Raising a lower bound a few operators at a time: 5 electrons in 5 orbitals of CH₂=CH···H···CH₂CH₃ with H1 1.20 Å from C2 and 1.49 Å from C7, with one electron added

The reacting complex CH₂=CH···H···CH₂CH₃, with H1 1.20 Å from C2 and 1.49 Å from C7, in a straight line. Bond lengths in Å: C2–C3 1.32. We keep 5 electrons in 5 localized ROHF/6-31G* orbitals of the doublet, and freeze the other 28. Filled in the mean field: 1 = σ(H1–C2), 2 = π(C2–C3). Half filled: 3 = sp(C2) − sp(C7). Empty: 4 = π*(C2–C3), 5 = σ*(H1–C2).

Let a_p and b_p remove an up and a down electron from orbital p, and E_pq = a_p†a_q + b_p†b_q. Then H = Σ h_pq E_pq + ½ Σ (pq|rs) (E_pq E_rs − δ_qr E_ps) is defined by these rounded integrals, with h_pq = h_qp and (pq|rs) = (qp|rs) = (rs|pq). Any others are set to zero. That can drop small repulsion integrals, apart from their mean field, which we add to h. With that and the rounding, this H is only a model of the active space. Energies are in millihartree.
h11 = −2300, h22 = −1712, h33 = −1501, h44 = −1465, h55 = −1346, h13 = −131, h15 = −17, h24 = −217, h35 = 221
(11|11) = 624, (11|22) = 342, (11|33) = 389, (11|44) = 368, (11|55) = 606, (22|22) = 455, (22|33) = 224, (22|44) = 465, (22|55) = 339, (33|33) = 504, (33|44) = 234, (33|55) = 417, (44|44) = 502, (44|55) = 365, (55|55) = 637
(12|12) = 14, (13|13) = 78, (14|14) = 20, (15|15) = 138, (23|23) = 4, (24|24) = 135, (25|25) = 9, (34|34) = 6, (35|35) = 75, (45|45) = 15
(11|13) = 68, (11|15) = 55, (11|24) = 97, (11|35) = −66, (22|13) = 68, (22|15) = −49, (22|24) = −2, (22|35) = −68, (33|13) = −66, (33|15) = 19, (33|24) = 44, (33|35) = 70, (44|13) = 79, (44|15) = −60, (44|24) = 2, (44|35) = −78, (55|13) = 42, (55|15) = 73, (55|24) = 95, (55|35) = −51
(12|14) = 16, (12|23) = 7, (12|25) = −9, (12|34) = 8, (12|45) = −12, (13|15) = −42, (13|24) = 29, (13|35) = −64, (14|23) = 8, (14|25) = −11, (14|34) = 11, (14|45) = −15, (15|24) = −25, (15|35) = 24, (23|25) = −5, (23|34) = 4, (23|45) = −7, (24|35) = −28, (25|34) = −7, (25|45) = 11, (34|45) = −9

Here we add one electron, and keep the same orbitals and geometry.

E₀ is the lowest energy of this finite-basis H for N↑ = 4 up and N↓ = 2 down electrons. Write u_p = a_p†a_p and d_p = b_p†b_p for the occupations. ⟨H⟩ is linear in the moments, the expectation values of normal-ordered products, which make up the reduced density matrices (RDMs). As H is real, we can take the state to be real, so that a product and its adjoint have the same moment. Minimizing ⟨H⟩ over all values of the moments that meet a chosen set of necessary conditions is a semidefinite program, and gives a lower bound (the variational 2-RDM method, or bootstrap).

The N-representability conditions that we impose are:
- Sum rules: ⟨(N↑ − 4)X⟩ = ⟨(N↓ − 2)X⟩ = 0, where X is 1, a_p†a_q or b_p†b_q.
- Box bounds: a product of occupations has a moment between 0 and 1, and any other moment is within ±0.5.
- ⟨A†A⟩ ≥ 0 for each single operator A that is a product of one or two creators or annihilators.
- The square O†O has ⟨O†O⟩ ≥ 0 for every real combination O of the operators in a chosen basis, so that their moment matrix ⟨A†B⟩ is positive semidefinite. It has a block for each way of changing N↑ and N↓: a†a (with b†b and 1), a†b, b†a, aa, ba, bb, a†a†, a†b†, b†b†, a, b, a† and b†. Complete blocks give the P (pair), Q (hole pair) and G (particle–hole) conditions.

This H is small enough to diagonalize, so we do that first. To make a trial state, we take the main kets of the exact lowest state, and optimize and round their amplitudes. This trial state, which we don't normalize, gives an upper bound. In its kets, pq creates the singlet pair a_p†b_q† + a_q†b_p†, pp creates a_p†b_p†, and a lone p creates a_p†.
ψ = 100|11 22 3 4⟩ + 22|22 33 1 4⟩ − 7|22 35 1 4⟩ − 7|22 55 3 4⟩ − 5|11 22 4 5⟩ + 3|22 33 4 5⟩ − 3|33 44 1 2⟩ + 2|11 44 2 3⟩ + 2|11 44 2 5⟩ + 2|22 45 1 3⟩ − |11 33 2 5⟩ − |11 55 2 3⟩ + |12 44 3 5⟩
Its energy is U ≈ −5734.061, and its correlation energy, counted from the determinant of its most occupied natural orbitals, is 23. The orbitals hold 1.93, 2.00, 1.04, 1.00 and 0.03 electrons. By the gap we mean U minus the lower bound, and by a gain or loss a rise or fall of the lower bound. We also solve with complete blocks beforehand, and use that bound and E₀ to judge our progress and decide when to stop.

We start with these operators in the basis:
Complete blocks: a†b†
The bound is then −6637.

At each step we look for single operators or small groups that would rule out the current minimizer, and shortlist them, mainly by cheap estimates that use ψ. We try each candidate by solving again, and keep the one that raises the bound most per operator. Those that we show or work through are picked afterwards: the winner, and a sample that favours large gains and violations. Choices are made before rounding, and ties or very near ties are broken arbitrarily. Gains, losses and computed bounds follow from the rounded gaps, so a very small gain or loss shows as zero. Moments, matrix entries, weights and other diagnostics are each rounded from unrounded values, so they can disagree in the last digits, or show as zero when small. Numbers are computed in floating point unless they are called proved. Proved bounds are rounded outwards, and the windows between them come from the printed numbers, as do percentages. By the minimizer we mean the optimal moments, taken near their analytic centre if they aren't unique.

In tables, O combines the new operators, and perhaps some already in the basis, so that its square has a negative average at the minimizer.

Steps 1 to 3, showing only what we keep:
step | gap | add | O | ⟨O†O⟩ | in ψ | gain
1 | 903 | a1†a3†, a3†a5† | a1†a3† − a3†a5† | −1.1 | 0 | 133
2 | 770 | a1†a5† | a1†a5† − a3†a5† | −1.1 | 0 | 87
3 | 683 | b3b1, b5b3 | b3b1 − b5b3 | −1.0 | <0.01 | 122

The dual solution is a certificate: it writes ⟨H⟩ as the bound plus nonnegative terms, such as weighted squares. A term's slack is its value in ψ, so the slacks add up to the gap and show where the bound, or ψ, falls short. In a tight certificate, an operator's square can therefore have a large weight only if the operator nearly annihilates ψ. A certificate's split into squares isn't unique, so squares that we quote in different places can come from different splits.

Step 4. The gap is 561. We try 12 candidates.
Terms with most slack, taking at most one from each block: the square of a3†b3† + 0.86 a1†b5† + 0.58 a1†b1† + 0.51 a5†b5† + … with weight 150 has 52; 86(0.5 − ⟨d5b1†b3⟩) has 43.
The off-diagonal moments that lower the minimizer's energy most, relative to ψ, are ⟨b3†b5⟩ = −0.50 (−0.02 in ψ; coefficient 442 in ⟨H⟩, counting every term with this moment), ⟨d5b2†b4⟩ = −0.5 (0.00 in ψ; coefficient 168 in ⟨H⟩) and ⟨u5a2†a4⟩ = −0.5 (0.00 in ψ; coefficient 168 in ⟨H⟩).
As a check, we then solve for each operator not yet in block bb, with these gains: b2b1 → 0; b4b1 → 0; b5b1 → 88; b3b2 → 0; b4b2 → 0; b5b2 → 0; b4b3 → 0; b5b4 → 0.
And for each not yet in block a†a†: a1†a2† → 0; a1†a4† → 0; a2†a3† → 0; a2†a4† → 1; a2†a5† → 0; a3†a4† → 0; a4†a5† → 0.
The best of these is also the best of our candidates. We keep b5b1, which takes a pair from σ(H1–C2) and σ*(H1–C2). Since b5b1 takes an electron from the nearly empty σ*(H1–C2), it nearly annihilates ψ, and its square averages to only 0.0001 there. The new certificate has b5b1 in the square of b5b1 + 0.07 b3b1 − 0.07 b5b3, with weight 635.

Step 5. The gap is 473. We try 14 candidates, and show 6.
Slack in each block or other part of the certificate, leaving out any that rounds to zero: box bounds 350, single operators 4, a†b† 119.
Gains from some candidates: a3†a2 and a3†a4 → 34; b2†b4 and d3 → 37; b4b2 → 1; a2†a3† and a3†a4† → 41; a2†a3† and a4†a5† → 21; b1†b4† and b2†b3† → 20.
A larger group can help where its members can't. So when progress is slow, we may also add many of a block's operators at once, and repeatedly drop those that the certificate needs least. Of the groups along the way that are small enough for one step (never over 14) and keep over 15% of the gain that the pruning starts with, we take the one that gains most per operator. Blocks that are hardly violated or lack fewer than four operators are left out. A dash means that the operators added gain too little to be worth pruning, or that pruning left no such group.
block | lowest eigenvalue if complete | missing operators | gain from all | group left by pruning | its gain | per operator
a†a | −2.6 | 51 | 472 | 1, a1†a5, a2†a4, a3†a5, a5†a1, a5†a3, b1†b3, b1†b5, d3, b3†b5, b4†b2, b5†b1, b5†b3, d5 | 300 | 21
a†b | −0.51 | 25 | 121 | a1†b5, a3†b3, a3†b5, a5†b1, a5†b3, a5†b5 | 86 | 14
aa | −1.0 | 10 | 64 | a2a1, a4a1, a3a2, a5a2, a4a3, a5a4 | 64 | 11
ba | −0.51 | 25 | 115 | b5a1, b3a3, b5a3, b3a5, b5a5 | 57 | 11
bb | −1.5 | 7 | 187 | b2b1, b4b1, b3b2, b5b2, b4b3, b5b4 | 186 | 31
a†a† | −1.5 | 7 | 172 | a1†a2†, a1†a4†, a2†a3†, a2†a4†, a2†a5†, a3†a4†, a4†a5† | 172 | 25
b†b† | −1.0 | 10 | 168 | b1†b2†, b2†b3†, b2†b5†, b3†b4†, b4†b5† | 111 | 22
b | −0.18 | 5 | 15 | – | – | –
We keep b2b1, b4b1, b3b2, b5b2, b4b3 and b5b4.

Step 6. The gap is 286.8. We try 13 candidates, and show 9.
Slack by part: box bounds 176, bb 6, a†b† 105.
Terms with most slack: the square of a3†b3† + 0.86 a1†b5† + 0.61 a1†b1† + 0.5 a5†b5† + … with weight 155 has 54; 82(0.5 − ⟨u3a2†a4⟩) has 41.
(a) The minimizer has ⟨u3a2†a4⟩ = 0.5 (0.00 in ψ; coefficient 80 in ⟨H⟩). For A = a2†a3† and B = a3†a4†,
⟨A†A⟩ = 1 − ⟨u2⟩ − ⟨u3⟩ + ⟨u2u3⟩ = 0
⟨A†B⟩ = ⟨a2†a4⟩ − ⟨u3a2†a4⟩ = −0.50, ⟨B†B⟩ = 1 − ⟨u3⟩ − ⟨u4⟩ + ⟨u3u4⟩ = 0
So O = A + B has ⟨O†O⟩ = −1.0, against 0 in ψ.
Adding a2†a3† and a3†a4† would constrain ⟨u3a2†a4⟩, whose box-bound term has slack 41. They gain 41.1, though neither helps alone.
(b) The minimizer has ⟨b1†b5†b4b2⟩ = 0.5 (0.00 in ψ; coefficient −2 in ⟨H⟩), ⟨d1d5⟩ = 0 and ⟨d2d4⟩ = 0. For O = b5b1 − b4b2,
⟨O†O⟩ = ⟨d1d5⟩ + ⟨d2d4⟩ − 2⟨b1†b5†b4b2⟩ = 0.00 + 0.00 − 1.00 = −1.00, against less than 0.01 in ψ.
Adding b4b2 would constrain ⟨b1†b5†b4b2⟩, whose box-bound term has slack 1. It gains 1.0. The new minimizer satisfies this square mainly by moving ⟨b1†b5†b4b2⟩ from 0.5 to 0.
(c) The minimizer has ⟨a1†a5†a4a2⟩ = 0.5 (0.00 in ψ; coefficient −2 in ⟨H⟩), ⟨u1⟩ = 0.96, ⟨u2⟩ = 1.00, ⟨u4⟩ = 1.00, ⟨u5⟩ = 0.10, ⟨u1u5⟩ = 0.06 and ⟨u2u4⟩ = 1.00. For O = a1†a5† − a2†a4†,
⟨O†O⟩ = [1 − ⟨u1⟩ − ⟨u5⟩ + ⟨u1u5⟩] + [1 − ⟨u2⟩ − ⟨u4⟩ + ⟨u2u4⟩] − 2⟨a1†a5†a4a2⟩ = 0.00 + 0.00 − 1.00 = −1.00, against 0 in ψ.
Adding a2†a4† would constrain ⟨a1†a5†a4a2⟩, whose box-bound term has slack 1. It gains 1.0. The new minimizer satisfies this square mainly by moving ⟨a1†a5†a4a2⟩ from 0.5 to 0.
Gains from other candidates: a2†a1 and a4†a3 → 21.0; a2†a3 and a4†a3 → 41.0; a3†a2 and a3†a4 → 36.2; a3†b3 and a5†b5 → 21.9; a1†a4†, a2†a3† and a4†a5† → 47.0; a2†a3† and a4†a5† → 21.0.
We keep a2†a3† and a3†a4†. Since a2†a3† puts an electron into the nearly full π(C2–C3), it nearly annihilates ψ, and its square averages to about 0 there. The new certificate has a2†a3† in the square of a2†a3† + 0.08 a3†a4†, with weight 521.

Step 7. The gap is 245.7. We try 13 candidates, and show 11.
(a) The minimizer has ⟨u4a1†a5⟩ = 0.5 (−0.01 in ψ; coefficient −90 in ⟨H⟩) and ⟨a1†a4†a5a2⟩ = −0.5 (0.00 in ψ; coefficient 26 in ⟨H⟩). For A = a1†a4†, B = a2†a5† and C = a4†a5†,
⟨A†A⟩ = 1 − ⟨u1⟩ − ⟨u4⟩ + ⟨u1u4⟩ = 0
⟨A†B⟩ = ⟨a1†a4†a5a2⟩ = −0.5, ⟨B†B⟩ = 1 − ⟨u2⟩ − ⟨u5⟩ + ⟨u2u5⟩ = 0
⟨A†C⟩ = ⟨a1†a5⟩ − ⟨u4a1†a5⟩ = −0.5, ⟨B†C⟩ = −⟨a2†a4⟩ + ⟨u5a2†a4⟩ = −0.50, ⟨C†C⟩ = 1 − ⟨u4⟩ − ⟨u5⟩ + ⟨u4u5⟩ = 0
So O = A + B + C has ⟨O†O⟩ = −3.0, against 0 in ψ.
Adding a1†a4†, a2†a5† and a4†a5† would constrain ⟨a1†a4†a3a2⟩, ⟨a2†a5†a4a3⟩, ⟨a2†a3†a5a4⟩, ⟨a1†a4†a5a2⟩ and 4 more, whose box-bound terms have slack 21 + 21 + 21 + 13 + 20 = 96. They gain 95.9, and separately they gain 27.5, 26.4 and 26.4.
(b) The minimizer has ⟨a1†a4†a3a2⟩ = 0.5 (0.00 in ψ; coefficient −42 in ⟨H⟩). For A = a1†a4† and B = a2†a3†,
⟨A†A⟩ = 1 − ⟨u1⟩ − ⟨u4⟩ + ⟨u1u4⟩ = 0
⟨A†B⟩ = ⟨a1†a4†a3a2⟩ = 0.5, ⟨B†B⟩ = 1 − ⟨u2⟩ − ⟨u3⟩ + ⟨u2u3⟩ = 0
So O = A − B has ⟨O†O⟩ = −1.0, against 0 in ψ.
Adding a1†a4† would constrain ⟨a1†a4†a3a2⟩ and ⟨u4a1†a3⟩, whose box-bound terms have slack 21 + 7 = 28. It gains 27.5.
(c) The minimizer has ⟨a3†b5†b3a5⟩ = −0.21 (0.01 in ψ; coefficient 150 in ⟨H⟩), ⟨d3⟩ = 0.09, ⟨d5⟩ = 0.01, ⟨u3d3⟩ = 0.08 and ⟨u5d5⟩ = 0. For O = a3†b3 − a5†b5,
⟨O†O⟩ = [⟨d3⟩ − ⟨u3d3⟩] + [⟨d5⟩ − ⟨u5d5⟩] + 2⟨a3†b5†b3a5⟩ = 0.01 + 0.01 − 0.42 = −0.40, against 0.024 in ψ.
Adding a3†b3 and a5†b5 gains 21.9.
Gains from other candidates: a2†a1 and a4†a3 → 21.0; a2†a3 and a4†a1 → 21.0; a2†a3 and a4†a5 → 21.0; b4b2 → 1.0; a1†a2† → 27.5; a1†a4† and a4†a5† → 58.9; a2†a4† → 1.0; a4†a5† → 26.4.
We keep a1†a4†, a2†a5† and a4†a5†.

If a square averages to −v at the minimizer, forcing it up to zero should raise the bound by about kv²/2, where k is its stiffness. A new operator often gains more than that, since it allows other squares too. One extra solve gives the stiffness of every square: 1/k = gᵀ(∇²Φ)⁻¹g, where g is the gradient of that average with respect to the independent moments, and Φ = −μ Σ log det is the interior-point solver's barrier, summed over the blocks and scalar inequalities, at the central path's point with μ = gap/200. These estimates can be a poor guide, so we leave them out at steps where box bounds account for much of the gap.

Step 8. The gap is 149.8. We try 14 candidates, and show 10.
Slack by part: box bounds 37, single operators 1, bb 6, a†b† 106.
Terms with most slack: the square of a3†b3† + 0.87 a1†b5† + 0.62 a1†b1† + 0.51 a5†b5† + … with weight 151 has 54; 42(0.5 + ⟨a1†a2†a4a3⟩) has 21.
(a) The minimizer has ⟨a3†b5†b3a5⟩ = −0.21 (0.01 in ψ; coefficient 150 in ⟨H⟩), ⟨d3⟩ = 0.09, ⟨d5⟩ = 0.01, ⟨u3d3⟩ = 0.08 and ⟨u5d5⟩ = 0. For O = a3†b3 − a5†b5,
⟨O†O⟩ = [⟨d3⟩ − ⟨u3d3⟩] + [⟨d5⟩ − ⟨u5d5⟩] + 2⟨a3†b5†b3a5⟩ = 0.01 + 0.01 − 0.42 = −0.40, against 0.024 in ψ.
Adding a3†b3 and a5†b5 would give the enlarged matrix the lowest eigenvalue −0.21, whose eigenvector's square has stiffness 2600, which suggests a gain of 57. They gain 21.7.
(b) The minimizer has ⟨a1†a2†a4a3⟩ = −0.5 (0.00 in ψ; coefficient 42 in ⟨H⟩), ⟨u1⟩ = 0.95, ⟨u2⟩ = 1.00, ⟨u3⟩ = 0.94, ⟨u4⟩ = 1.00, ⟨u1u2⟩ = 0.95 and ⟨u3u4⟩ = 0.94. For O = a1†a2† + a3†a4†,
⟨O†O⟩ = [1 − ⟨u1⟩ − ⟨u2⟩ + ⟨u1u2⟩] + [1 − ⟨u3⟩ − ⟨u4⟩ + ⟨u3u4⟩] + 2⟨a1†a2†a4a3⟩ = 0.00 + 0.00 − 1.00 = −1.00, against 0 in ψ.
Adding a1†a2† would give eigenvalue −0.71 and stiffness 1500, so we expect 378, except that a gain can't exceed the gap. It gains 35.0.
(c) The minimizer has ⟨a1†b5†b3a5⟩ = −0.13 (0.00 in ψ; coefficient 48 in ⟨H⟩), ⟨u1d5⟩ = 0.01, ⟨u3d5⟩ = 0.01, ⟨u5d3⟩ = 0.03 and ⟨d5a1†a3⟩ = −0.01. For O = b3a5 + 0.9 b5a3 + 0.6 b5a1,
⟨O†O⟩ = ⟨u5d3⟩ + 0.81⟨u3d5⟩ + 0.36⟨u1d5⟩ + 1.8⟨a3†b5†b3a5⟩ + 1.2⟨a1†b5†b3a5⟩ + 1.08⟨d5a1†a3⟩ = 0.03 + 0.01 + 0.00 − 0.38 − 0.16 − 0.01 = −0.51, against 0.032 in ψ.
Adding b5a1, b5a3 and b3a5 would give eigenvalue −0.24 and stiffness 2600, so we expect 75. They gain 35.2.
Gains from other candidates: a1†a3, a1†a5 and a4†a2 → 34.4; a1†a3 and a4†a2 → 20.5; a2†a3, a2†a5 and a4†a1 → 34.9; a2†a3 and a4†a1 → 20.9; a2†a4 and a3†a1 → 20.8; a2†a5 and a4†a1 → 13.9; a2†a4† → 1.0.
We keep a1†a2†, which puts a pair into σ(H1–C2) and π(C2–C3). The new certificate has a1†a2† in the square of a1†a2† + 0.06 a2†a5† + 0.04 a3†a4† + 0.03 a1†a4† + …, with weight 491, and its cross terms with a1†a2† supply all of the coefficient 42 of ⟨a1†a2†a4a3⟩ in ⟨H⟩.

Step 9. The gap is 114.8. We try 12 candidates, and show 10.
Off the diagonal, the energy is lowered most by ⟨a3†a5⟩ = −0.05 (0.03 in ψ; coefficient 442 in ⟨H⟩), ⟨a3†b5†b3a5⟩ = −0.21 (0.01 in ψ; coefficient 150 in ⟨H⟩) and ⟨a3†b3†b5a5⟩ = −0.18 (0.00 in ψ; coefficient 150 in ⟨H⟩).
The minimizer has ⟨a3†b5†b3a5⟩ = −0.21 (0.01 in ψ; coefficient 150 in ⟨H⟩), ⟨d5a1†a5⟩ = −0.14 (−0.01 in ψ; coefficient 146 in ⟨H⟩), ⟨d3⟩ = 0.09, ⟨d5⟩ = 0.01, ⟨u1d5⟩ = 0.01, ⟨u3d3⟩ = 0.08, ⟨u5d5⟩ = 0 and ⟨a1†b3†b5a3⟩ = 0.01. For O = a5†b5 − 0.9 a3†b3 − 0.6 a1†b5,
⟨O†O⟩ = [⟨d5⟩ − ⟨u5d5⟩] + 0.81[⟨d3⟩ − ⟨u3d3⟩] + 0.36[⟨d5⟩ − ⟨u1d5⟩] + 1.8⟨a3†b5†b3a5⟩ + 1.2⟨d5a1†a5⟩ − 1.08⟨a1†b3†b5a3⟩ = 0.01 + 0.01 + 0.00 − 0.38 − 0.17 − 0.01 = −0.54, against 0.011 in ψ.
Adding a1†b5, a3†b3 and a5†b5 would give eigenvalue −0.26 and stiffness 2100, so we expect 71. They gain 37.3.
Other candidates:
add | lowest eigenvector of the enlarged matrix | eigenvalue −v | eigenvector's square in ψ | k | kv²/2 | gain
a1†a4, a2†a5 | 0.7 a2†a5 + 0.7 a1†a4 | −0.48 | 0.003 | 14 | 1.6 | 1.0
a3†a5, b3†b5 | 0.7 b3†b5 + 0.7 a3†a5 | −0.18 | 0.016 | 2600 | 42 | 18.4
b2†b1, b5†b4 | 0.7 b2†b1 − 0.7 b5†b4 | −0.49 | 0.001 | 14 | 1.7 | 0.9
a1†b5, a3†b3, a5†b3, a5†b5 | 0.6 a3†b3 − 0.6 a5†b5 + 0.4 a1†b5 − 0.4 a5†b3 | −0.30 | <0.001 | 1800 | 81 | 57.2
a3†b3, a5†b5 | 0.7 a3†b3 − 0.7 a5†b5 | −0.21 | 0.012 | 2600 | 57 | 21.7
b5a1, b5a3, b3a5 | 0.7 b3a5 + 0.6 b5a3 + 0.4 b5a1 | −0.24 | 0.015 | 2600 | 75 | 35.2
b5a3, b3a5 | 0.7 b5a3 + 0.7 b3a5 | −0.20 | 0.015 | 2400 | 48 | 21.0
b4b2 | 0.7 b5b1 − 0.7 b4b2 | −0.50 | <0.001 | 14 | 1.8 | 1.0
a2†a4† | 0.7 a1†a5† − 0.7 a2†a4† | −0.50 | 0 | 14 | 1.8 | 1.0
We keep a1†b5, a3†b3, a5†b3 and a5†b5. The operator a5†b3 + 2.3 a5†b5 takes an electron from the combination of orbitals φ3 + 2.3φ5 (where φ_p is orbital p), which holds only 0.003 down electrons. So its square averages to only 0.0010 in ψ, against 0.046 for a5†b3 alone. The new certificate has a5†b3 in the square of a3†b3 + 0.39 a1†b5 − 0.33 a5†b3 − 0.14 a5†b5, with weight 247, and its cross terms with a5†b3 supply −22 of the coefficient −102 of ⟨u5b3†b5⟩ in ⟨H⟩.

Step 10. The gap is 57.6. We try 16 candidates, and show 11.
Slack by part: box bounds 2, a†b 1, bb 6, a†b† 49.
(a) The minimizer has ⟨b1†b5†b4b2⟩ = 0.5 (0.00 in ψ; coefficient −2 in ⟨H⟩), ⟨d4⟩ = 0.03, ⟨d5⟩ = 0.01, ⟨d1d4⟩ = 0.00 and ⟨d2d5⟩ = 0.01. For O = b1†b4 + b2†b5,
⟨O†O⟩ = [⟨d4⟩ − ⟨d1d4⟩] + [⟨d5⟩ − ⟨d2d5⟩] − 2⟨b1†b5†b4b2⟩ = 0.03 + 0.00 − 1.00 = −0.97, against less than 0.01 in ψ.
Adding b1†b4 and b2†b5 would give eigenvalue −0.49 and stiffness 19, so we expect 2.3. They gain 1.0. The new minimizer satisfies this square mainly by moving ⟨b1†b5†b4b2⟩ from 0.5 to 0.00.
(b) The minimizer has ⟨a1†b5†b3a5⟩ = −0.14 (0.00 in ψ; coefficient 48 in ⟨H⟩), ⟨d3⟩ = 0.11, ⟨u1d3⟩ = 0.10 and ⟨u5d5⟩ = 0.00. For O = a1†b3 − a5†b5,
⟨O†O⟩ = [⟨d3⟩ − ⟨u1d3⟩] + [⟨d5⟩ − ⟨u5d5⟩] + 2⟨a1†b5†b3a5⟩ = 0.01 + 0.01 − 0.28 = −0.26, against 0.013 in ψ.
Adding a1†b3 would give eigenvalue −0.16 and stiffness 1700, so we expect 22. It gains 20.8.
Gains from other candidates: a1†a5 and b3†b5 → 10.5; a1†b1 → 13.0; a2†b4 → 0.2; a3†b5 → 9.1; a5†b1 → 14.6; b3a1, b5a1 and b3a5 → 19.4; b5a1 and b3a5 → 11.9; b4b2 → 1.0; a2†a4† → 1.0.
We keep a1†b3, which moves an electron from sp(C2) − sp(C7) to σ(H1–C2) and flips its spin.

Step 11. The gap is 36.8. We try 16 candidates, and show 8.
Slack by part: box bounds 2.1, single operators 0.4, a†b 0.5, bb 5.7, a†b† 28.1.
Off the diagonal, the energy is lowered most by ⟨a3†b3†b5a5⟩ = −0.11 (0.00 in ψ; coefficient 150 in ⟨H⟩), ⟨d4a3†a5⟩ = 0.10 (0.00 in ψ; coefficient −156 in ⟨H⟩), ⟨a1†b1†b5a5⟩ = −0.11 (−0.07 in ψ; coefficient 276 in ⟨H⟩) and ⟨b1†b2†b4b3⟩ = −0.16 (−0.03 in ψ; coefficient 42 in ⟨H⟩).
add | eigenvector | −v | in ψ | k | kv²/2 | gain
a3†b1 | 0.7 a3†b1 + 0.5 a1†b5 + 0.4 a1†b3 + 0.3 a5†b5 + … | −0.018 | 0.0016 | 8500 | 1.4 | 6.3
a3†b5 | 0.7 a3†b5 − 0.5 a5†b5 − 0.4 a5†b3 + 0.1 a3†b3 + … | −0.14 | 0.001 | 820 | 8.0 | 12.2
a5†b1 | 0.6 a1†b5 + 0.5 a5†b5 − 0.5 a5†b3 − 0.2 a5†b1 + … | −0.039 | 0.0015 | 2200 | 1.7 | 7.9
b1a3, b3a3, b5a5 | 0.7 b5a5 + 0.6 b3a3 + 0.2 b1a3 | −0.12 | 0.006 | 990 | 7.1 | 9.2
b3a3, b5a3, b5a5 | 0.7 b5a5 + 0.5 b5a3 + 0.4 b3a3 | −0.13 | 0.005 | 880 | 7.4 | 10.2
b3a3, b5a5 | 0.8 b5a5 + 0.6 b3a3 | −0.079 | 0.019 | 1400 | 4.4 | 6.7
b4b2 | 0.7 b5b1 − 0.7 b4b2 | −0.50 | <0.001 | 27 | 3.4 | 1.0
a2†a4† | 0.7 a1†a5† − 0.7 a2†a4† | −0.50 | 0 | 27 | 3.4 | 1.0
We keep a3†b5, which moves an electron from σ*(H1–C2) to sp(C2) − sp(C7) and flips its spin.

Step 12. The gap is 24.55. We try 17 candidates, and show 10.
Slack by part: box bounds 2.1, single operators 0.5, a†b 0.3, bb 5.8, a†b† 15.9.
Terms with most slack: the square of a1†b1† + 0.58 a3†b1† + 0.39 a4†b4† + 0.23 a2†b4† + … with weight 401 has 6; the square of b5b2 − 0.46 b4b3 − 0.22 b3b2 − 0.11 b5b4 + … with weight 301 has 3.4.
(a) The minimizer has ⟨a1†b1†b5a5⟩ = −0.11 (−0.07 in ψ; coefficient 276 in ⟨H⟩) and ⟨a1†b3†b5a5⟩ = 0.003 (0.014 in ψ; coefficient 48 in ⟨H⟩). For A = a1†b5, B = a5†b3 and C = a5†b1,
⟨A†A⟩ = ⟨d5⟩ − ⟨u1d5⟩ = 0.001
⟨A†B⟩ = −⟨a1†b3†b5a5⟩ = −0.003, ⟨B†B⟩ = ⟨d3⟩ − ⟨u5d3⟩ = 0.07
⟨A†C⟩ = −⟨a1†b1†b5a5⟩ = 0.111, ⟨B†C⟩ = ⟨b1†b3⟩ − ⟨u5b1†b3⟩ = −0.22, ⟨C†C⟩ = ⟨d1⟩ − ⟨u5d1⟩ = 0.90
So O = A − 0.6B − 0.3C has ⟨O†O⟩ = −0.035, against 0.0091 in ψ.
Adding a5†b1 would give eigenvalue −0.044 and stiffness 2400, so we expect 2.3. It gains 8.21.
(b) The minimizer has ⟨a1†a5†a4a2⟩ = 0.5 (0.00 in ψ; coefficient −2 in ⟨H⟩), ⟨u4⟩ = 0.99, ⟨u5⟩ = 0.04, ⟨u1u4⟩ = 0.97 and ⟨u2u5⟩ = 0.04. For O = a1†a4 + a2†a5,
⟨O†O⟩ = [⟨u4⟩ − ⟨u1u4⟩] + [⟨u5⟩ − ⟨u2u5⟩] − 2⟨a1†a5†a4a2⟩ = 0.02 + 0.00 − 1.00 = −0.98, against 0.01 in ψ.
Adding a1†a4 and a2†a5 would give eigenvalue −0.49 and stiffness 37, so we expect 4.4. They gain 0.99.
(c) The minimizer has ⟨b1†b5†b4b2⟩ = 0.5 (0.00 in ψ; coefficient −2 in ⟨H⟩), ⟨d1d5⟩ = 0 and ⟨d2d4⟩ = 0. For O = b5b1 − b4b2,
⟨O†O⟩ = ⟨d1d5⟩ + ⟨d2d4⟩ − 2⟨b1†b5†b4b2⟩ = 0.00 + 0.00 − 1.00 = −1.00, against less than 0.01 in ψ.
Adding b4b2 would give eigenvalue −0.50 and stiffness 37, so we expect 4.6. It gains 1.00.
Gains from other candidates: a1†a2 and a4†a5 → 0.97; b2†b1 and b5†b4 → 0.99; a1†b1 → 1.95; a2†b4 → 0.23; a4†b3, a4†b5 and a5†b4 → 1.89; a4†b4 and a5†b1 → 9.05; a2†a4† → 1.00.
We keep a5†b1, which moves an electron from σ(H1–C2) to σ*(H1–C2) and flips its spin. To see why a1†b5 and a5†b1 go together, note that a1†b5|22 55 3 4⟩ = −a5†b1|11 22 3 4⟩. These kets have amplitudes −7 and 100 in ψ, so they cancel in a1†b5 − 0.07 a5†b1. Its square averages to 0.000002 in ψ, against 0.0046 for a1†b5 alone. The new certificate has a5†b1 in the square of a1†b5 + 0.33 a5†b5 − 0.25 a3†b3 − 0.14 a5†b1 + …, with weight 633, and its cross terms with a5†b1 supply 180 of the coefficient 276 of ⟨a1†b1†b5a5⟩ in ⟨H⟩.

Step 13. The gap is 16.34. We try 16 candidates, and show 8.
Slack by part: box bounds 2.1, single operators 0.3, a†b 0.5, bb 3.5, a†b† 9.9.
(a) The minimizer has ⟨b1†b5†b4b2⟩ = 0.5 (0.00 in ψ; coefficient −2 in ⟨H⟩), ⟨d1d5⟩ = 0.00 and ⟨d2d4⟩ = 0. For O = b5b1 − b4b2,
⟨O†O⟩ = ⟨d1d5⟩ + ⟨d2d4⟩ − 2⟨b1†b5†b4b2⟩ = 0.00 + 0.00 − 1.00 = −1.00, against less than 0.01 in ψ.
Adding b4b2 would give eigenvalue −0.50 and stiffness 53, so we expect 6.6. It gains 1.00.
(b) The minimizer has ⟨d1⟩ = 0.94, ⟨d2⟩ = 0.93, ⟨d4⟩ = 0.01 and ⟨d5⟩ = 0.02. For O = b1†b5† − b2†b4†,
⟨O†O⟩ = [1 − ⟨d1⟩ − ⟨d5⟩ + ⟨d1d5⟩] + [1 − ⟨d2⟩ − ⟨d4⟩ + ⟨d2d4⟩] − 2⟨b1†b5†b4b2⟩ = 0.04 + 0.06 − 1.00 = −0.90, against 0.052 in ψ.
Adding b1†b5† and b2†b4† would give eigenvalue −0.45 and stiffness 52, so we expect 5.3. They gain 0.89.
(c) The minimizer has ⟨a1†a5†a4a2⟩ = 0.5 (0.00 in ψ; coefficient −2 in ⟨H⟩), ⟨u4⟩ = 0.99, ⟨u5⟩ = 0.03, ⟨u1u4⟩ = 0.98 and ⟨u2u5⟩ = 0.03. For O = a1†a4 + a2†a5,
⟨O†O⟩ = [⟨u4⟩ − ⟨u1u4⟩] + [⟨u5⟩ − ⟨u2u5⟩] − 2⟨a1†a5†a4a2⟩ = 0.01 + 0.00 − 1.00 = −0.99, against 0.01 in ψ.
Adding a1†a4 and a2†a5 would give eigenvalue −0.50 and stiffness 53, so we expect 6.6. They gain 0.99.
Gains from other candidates: a1†a2 and a4†a5 → 0.98; b1†b4 and b2†b5 → 0.98; a4†b3, a4†b5 and a5†b4 → 1.47; a4†b4 → 0.84; a2†a4† → 1.00.
We keep b4b2, which takes a pair from π(C2–C3) and π*(C2–C3). The new certificate has b4b2 in the square of b4b2 − 0.003 b5b1, with weight 320, and its cross terms with b4b2 supply all of the coefficient −2 of ⟨b1†b5†b4b2⟩ in ⟨H⟩.

Step 14. The gap is 15.34. We try 14 candidates, and show 7.
Terms with most slack: the square of a1†b2† + 0.92 a3†b2† − 0.59 a4†b5† − 0.44 a2†b5† + … with weight 101 has 5.2; the square of b5b2 + 0.68 b4b3 + 0.4 b5b4 + 0.38 b4b1 + … with weight 155 has 1.8.
(a) The minimizer has ⟨a1†a5†a4a2⟩ = 0.5 (0.00 in ψ; coefficient −2 in ⟨H⟩), ⟨u1⟩ = 0.99, ⟨u2⟩ = 1.00, ⟨u4⟩ = 0.99, ⟨u5⟩ = 0.03, ⟨u1u5⟩ = 0.02 and ⟨u2u4⟩ = 0.99. For O = a1†a5† − a2†a4†,
⟨O†O⟩ = [1 − ⟨u1⟩ − ⟨u5⟩ + ⟨u1u5⟩] + [1 − ⟨u2⟩ − ⟨u4⟩ + ⟨u2u4⟩] − 2⟨a1†a5†a4a2⟩ = 0.00 + 0.00 − 1.00 = −1.00, against 0 in ψ.
Adding a2†a4† would give eigenvalue −0.50 and stiffness 56, so we expect 7.0. It gains 1.00.
(b) The minimizer has ⟨a4†b5†b4a5⟩ = −0.057 (0.00 in ψ; coefficient 30 in ⟨H⟩), ⟨d4⟩ = 0.01, ⟨d5⟩ = 0.02, ⟨u4d4⟩ = 0.01 and ⟨u5d5⟩ = 0.01. For O = a4†b4 − a5†b5,
⟨O†O⟩ = [⟨d4⟩ − ⟨u4d4⟩] + [⟨d5⟩ − ⟨u5d5⟩] + 2⟨a4†b5†b4a5⟩ = 0.000 + 0.010 − 0.114 = −0.104, against 0.011 in ψ.
Adding a4†b4 would give eigenvalue −0.063 and stiffness 140, so we expect 0.28. It gains 0.84.
(c) The minimizer has ⟨a4†b4†b5a5⟩ = −0.06 (0.00 in ψ; coefficient 30 in ⟨H⟩) and ⟨a4†b4†b3a5⟩ = 0.04 (0.00 in ψ; coefficient −18 in ⟨H⟩). For A = a5†b4, B = a4†b5 and C = a4†b3,
⟨A†A⟩ = ⟨d4⟩ − ⟨u5d4⟩ = 0
⟨A†B⟩ = −⟨a4†b4†b5a5⟩ = 0.06, ⟨B†B⟩ = ⟨d5⟩ − ⟨u4d5⟩ = 0
⟨A†C⟩ = −⟨a4†b4†b3a5⟩ = −0.04, ⟨B†C⟩ = ⟨b3†b5⟩ − ⟨u4b3†b5⟩ = 0.00, ⟨C†C⟩ = ⟨d3⟩ − ⟨u4d3⟩ = 0.00
So O = A − 0.8B + 0.5C has ⟨O†O⟩ = −0.14, against 0.001 in ψ.
Adding a4†b3, a4†b5 and a5†b4 would give eigenvalue −0.071 and stiffness 780, so we expect 2.0. They gain 1.47, though none of them helps alone.
Gains from other candidates: a1†a4 and a2†a5 → 0.99; a4†a1 and a5†a2 → 0.84; a2†b4 → 0.30; a5a1 and a4a2 → 0.71.
We keep a2†a4†, which puts a pair into π(C2–C3) and π*(C2–C3).

Step 15. The gap is 14.34. We try 12 candidates, and show 7.
Off the diagonal, the energy is lowered most by ⟨b1†b3⟩ = −0.183 (−0.202 in ψ; coefficient −262 in ⟨H⟩), ⟨a1†b1†b5a5⟩ = −0.081 (−0.065 in ψ; coefficient 276 in ⟨H⟩), ⟨a3†b2†b4a5⟩ = 0.09 (0.02 in ψ; coefficient −56 in ⟨H⟩) and ⟨a1†b2†b4a5⟩ = 0.09 (0.01 in ψ; coefficient −50 in ⟨H⟩).
add | eigenvector | −v | in ψ | k | kv²/2 | gain
a4†a5, b3†b4, b5†b4 | 0.7 a4†a5 + 0.6 b5†b4 − 0.4 b3†b4 | −0.066 | 0.0009 | 810 | 1.8 | 1.32
a1†b1 | 0.7 a1†b1 − 0.6 a5†b5 + 0.3 a1†b5 + 0.2 a1†b3 + … | −0.0015 | 0.00003 | 83000 | 0.09 | 0.31
a3†b1 | 0.8 a5†b5 − 0.5 a3†b1 − 0.3 a1†b5 + 0.1 a3†b5 + … | −0.0018 | 0.00021 | 41000 | 0.07 | 0.17
a4†b2 | 0.6 a4†b2 − 0.5 a1†b5 + 0.4 a3†b3 − 0.4 a3†b5 + … | −0.0063 | 0.00058 | 1500 | 0.03 | 0.61
a4†b3, a4†b5, a5†b4 | 0.7 a5†b4 − 0.6 a4†b5 + 0.4 a4†b3 | −0.071 | 0.0004 | 790 | 2.0 | 1.47
a4†b4 | 0.7 a4†b4 − 0.7 a5†b5 + 0.2 a5†b3 + 0.1 a5†b1 + … | −0.063 | 0.0002 | 150 | 0.30 | 0.84
b4a4, b3a5, b5a5 | 0.7 b4a4 + 0.6 b5a5 − 0.4 b3a5 | −0.061 | 0.0039 | 770 | 1.4 | 1.07
We keep a4†b4, which flips the spin in π*(C2–C3).

Step 16. The gap is 13.50. We try 12 candidates, and show 5.
Gains from some candidates: a4†a5, b3†b4 and b5†b4 → 1.23; a1†b1 → 0.39; a2†b2 → 0.43; a4†b3, a4†b5 and a5†b4 → 1.49; a4†b5 and a5†b4 → 0.83.
We again try pruning whole blocks.
block | lowest eigenvalue if complete | missing operators | gain from all | group left by pruning | its gain | per operator
a†a | −0.071 | 51 | 12.71 | 1, a3†a5, a5†a1, a5†a3, b1†b3, b1†b5, d3, b4†b2 | 5.01 | 0.63
a†b | −0.081 | 17 | 5.74 | a1†b1, a1†b4, a2†b5, a3†b4, a4†b5, a5†b2, a5†b4 | 3.89 | 0.56
ba | −0.064 | 25 | 4.38 | b4a1, b4a3, b2a5, b4a5 | 1.88 | 0.47
We keep the constant, a3†a5, a5†a1, a5†a3, b1†b3, b1†b5, d3 and b4†b2.

With 36 operators added, the bound is −5742.55 and the gap is 8.49. We stop here to keep the program small.

To judge what completing one block would gain, we can add up kv²/2 over the negative eigenvectors that it would have at the last minimizer:
block | lowest eigenvalue | Σ kv²/2 | gain
a†a | −0.076 | 5.8 | 7.70
a†b | −0.075 | 4.0 | 4.64
b†a | 0.0001 | 0 | 0.00
aa | 0.012 | 0 | 0.00
ba | −0.071 | 2.7 | 2.92
b†b† | 0.0001 | 0 | 0.00
Completing every block, which gives all of P, Q and G, would leave a gap of 0.558. Adding the T1 and T2 conditions as well, ⟨O†O + OO†⟩ ≥ 0 for every cubic O, would leave 0.451.

To see which of the first 15 choices still matter, we take each out of the final basis in turn:
operators | gain when added | loss if removed now
a1†a3†, a3†a5† | 133 | 0.00
a1†a5† | 87 | 1.00
b3b1, b5b3 | 122 | 1.88
b5b1 | 88 | 2.88
b2b1, b4b1, b3b2, b5b2, b4b3, b5b4 | 186 | 111.6
a2†a3†, a3†a4† | 41.1 | 96.6
a1†a4†, a2†a5†, a4†a5† | 95.9 | 103.6
a1†a2† | 35.0 | 35.0
a1†b5, a3†b3, a5†b3, a5†b5 | 57.2 | 55.2
a1†b3 | 20.8 | 13.17
a3†b5 | 12.2 | 8.74
a5†b1 | 8.21 | 4.02
b4b2 | 1.00 | 1.00
a2†a4† | 1.00 | 1.00
a4†b4 | 0.84 | 1.05

Call an orbital full if it holds over 1.5 electrons in ψ, empty if under 0.5, and otherwise half-full. This is what the bound loses when a whole class of operators is taken out of the basis, leaving aside the constant and any linear operators:
takes electrons from | puts them into | operators | loss
empty | half-full | 2 | 12.08
full | empty | 2 | 9.72
half-full | empty | 2 | 18.56
half-full | full | 2 | 14.63
empty | full | 2 | 37.1
half-full | half-full | 3 | 30.7
full | half-full | 1 | 2.82
empty | empty | 1 | 31.1
full, full | – | 1 | 0.71
full, half-full | – | 4 | 79.5
empty, full | – | 2 | 38.8
half-full, half-full | – | 1 | 40.2
empty, half-full | – | 2 | 25.8
– | full, full | 5 | 1105
– | full, half-full | 12 | 1744
– | empty, full | 6 | 852
– | half-full, half-full | 5 | 994
– | empty, half-full | 6 | 525
– | empty, empty | 1 | 50.0

The sum-of-squares certificate for the conditions that we chose, rounded to rational numbers and verified in exact arithmetic, proves E₀ ≥ −5742.55. These are some of its main squares:
weight | operator | slack
638 | a1†b5 − 0.19 a3†b3 − 0.19 a5†b5 − 0.14 a1†b3 + … | 0.1
541 | a1†b5† + 0.25 a5†b1† − 0.24 a1†b3† + 0.16 a3†b3† + … | 0.1
480 | b1†b5 + 0.25 d3 + 0.15 a3†a5 − 0.12 + … | 0.6
340 | a1†b1† + 0.27 a5†b1† − 0.12 a3†b5† + 0.1 a3†b1† + … | 0.1
262 | a3†a5 − 0.61 b1†b3 + 0.46 d3 − 0.19 + … | 0.5
225 | a5†b5 − 0.42 a3†b3 − 0.22 a1†b3 − 0.12 a5†b1 + … | 0.003
Note that b1†b5|22 35 1 4⟩ = −|11 22 3 4⟩ and b1†b5|22 45 1 3⟩ = |11 22 3 4⟩. In ψ, |22 35 1 4⟩, |22 45 1 3⟩ and |11 22 3 4⟩ have amplitudes −7, 2 and 100, so they cancel in b1†b5 − 0.09. Its square averages to 0.0051 in ψ, against 0.012 for b1†b5 alone.

With the trial state, we have proved −5742.55 ≤ E₀ ≤ −5734.06, a window of 8.49, or 37% of ψ's correlation energy. Our earlier diagonalization gave E₀ ≈ −5734.51, so the lower bound is off by 8.04 and the upper by 0.45.